A stack of three layers of electrons

Fermions with the Coulomb interaction fill parallel planes, each with density 1/(πr_s²) and a neutralizing background in that plane, with no tunnelling. In Hartree units, we bound the ground-state energy per particle, ε, for d = 5, 8 and 30.

Layer | Height z | Charge | r_s | Flavours | Principal masses
1 | 0 | −1 | 6 | 2 | 5, 20
2 | d | −1 | 15 | 2 | 2, 10
3 | 2d | −1 | 15 | 2 | 0.5, 4.5

Bounds on ε are rounded outwards (lower ones down, upper ones up). Gaps and the trial's gain come from the printed numbers.

A layer with ν flavours has kinetic energy at least t = 1/(ν m r_s²), and its Fermi sea has the exchange energy −8/(3π√ν r_s), with m the masses' geometric mean and exchange reduced by the ellipse. From above, each layer is independently a sea, a polarized sea or a crystal (a polarized determinant of Gaussians on a triangular lattice). Let x be its share of the particles.

Layer | Share x | t | Exchange | Best state | Kinetic | Potential
1 | 25/33 | 0.00139 | −0.0971 | crystal | 0.0114 | −0.1735
2 | 4/33 | 0.000497 | −0.0385 | crystal | 0.00437 | −0.0694
3 | 4/33 | 0.00148 | −0.0372 | crystal | 0.00855 | −0.0649
So Σxt = 0.00129 and ε ≤ −0.137.

From below (Onsager, Lieb–Narnhofer), smear each charge of layer i, and its background, over a ball of radius Rᵢ, and let zᵢⱼ be the layers' distances. By Newton's theorem that can only lower repulsion. The smeared energy is positive, once the self-energies 3x/(5R) are added. A sheet's potential is −2πn|z|, so unsmearing the backgrounds costs xᵢ⟨|zᵢⱼ + h − h′| − zᵢⱼ⟩/r_s,j² for each ordered pair of layers, h and h′ being heights in their balls. Within a layer that's 18xR/(35r_s²). For hollow shells 3/5 and 18/35 become 1/2 and 2/3.

d = 5 | 1 | 2 | 3
R | 6.2 | 7.3 | 9.9
R/r_s | 1.0 | 0.49 | 0.66
self-energy | 0.07331 | 0.00996 | 0.00735
own background | 0.06710 | 0.00202 | 0.00274
The overlap 1–2 (6.2 + 7.3 > 5) costs 0.00337, 2–3 (7.3 + 9.9 > 5) costs 0.00118 and 1–3 (6.2 + 9.9 > 10) costs 0.00042. So ε ≥ 0.00129 − 0.09062 − 0.07186 − 0.00497, which certifies −0.167.

d = 8 | 1 | 2 | 3
R | 6.4 | 9 | 12.6
R/r_s | 1.1 | 0.60 | 0.84
self-energy | 0.07102 | 0.00808 | 0.00577
own background | 0.06926 | 0.00249 | 0.00349
The overlap 1–2 (6.4 + 9 > 8) costs 0.00117 and 2–3 (9 + 12.6 > 8) costs 0.00089. The remaining overlap 1–3 costs less than 0.00001. So ε ≥ 0.00129 − 0.08487 − 0.07524 − 0.00207, which certifies −0.161.

d = 30 | 1 | 2 | 3
R | 6.5 | 16.2 | 16.2
R/r_s | 1.1 | 1.1 | 1.1
self-energy | 0.06993 | 0.00449 | 0.00449
own background | 0.07035 | 0.00449 | 0.00449
The overlap 2–3 costs less than 0.00001. So ε ≥ 0.00129 − 0.07891 − 0.07933 − 0.00001, which certifies −0.157.

ε ≥ | d = 5 | d = 8 | d = 30
equal shells | −0.176 (R = 5.3) | −0.172 (R = 5.6) | −0.171 (R = 5.8)
unequal shells | −0.174 | −0.168 | −0.164
unequal balls | −0.167 | −0.161 | −0.157
best gap/0.138, the trial's gain over Σxt | 22% | 17% | 14%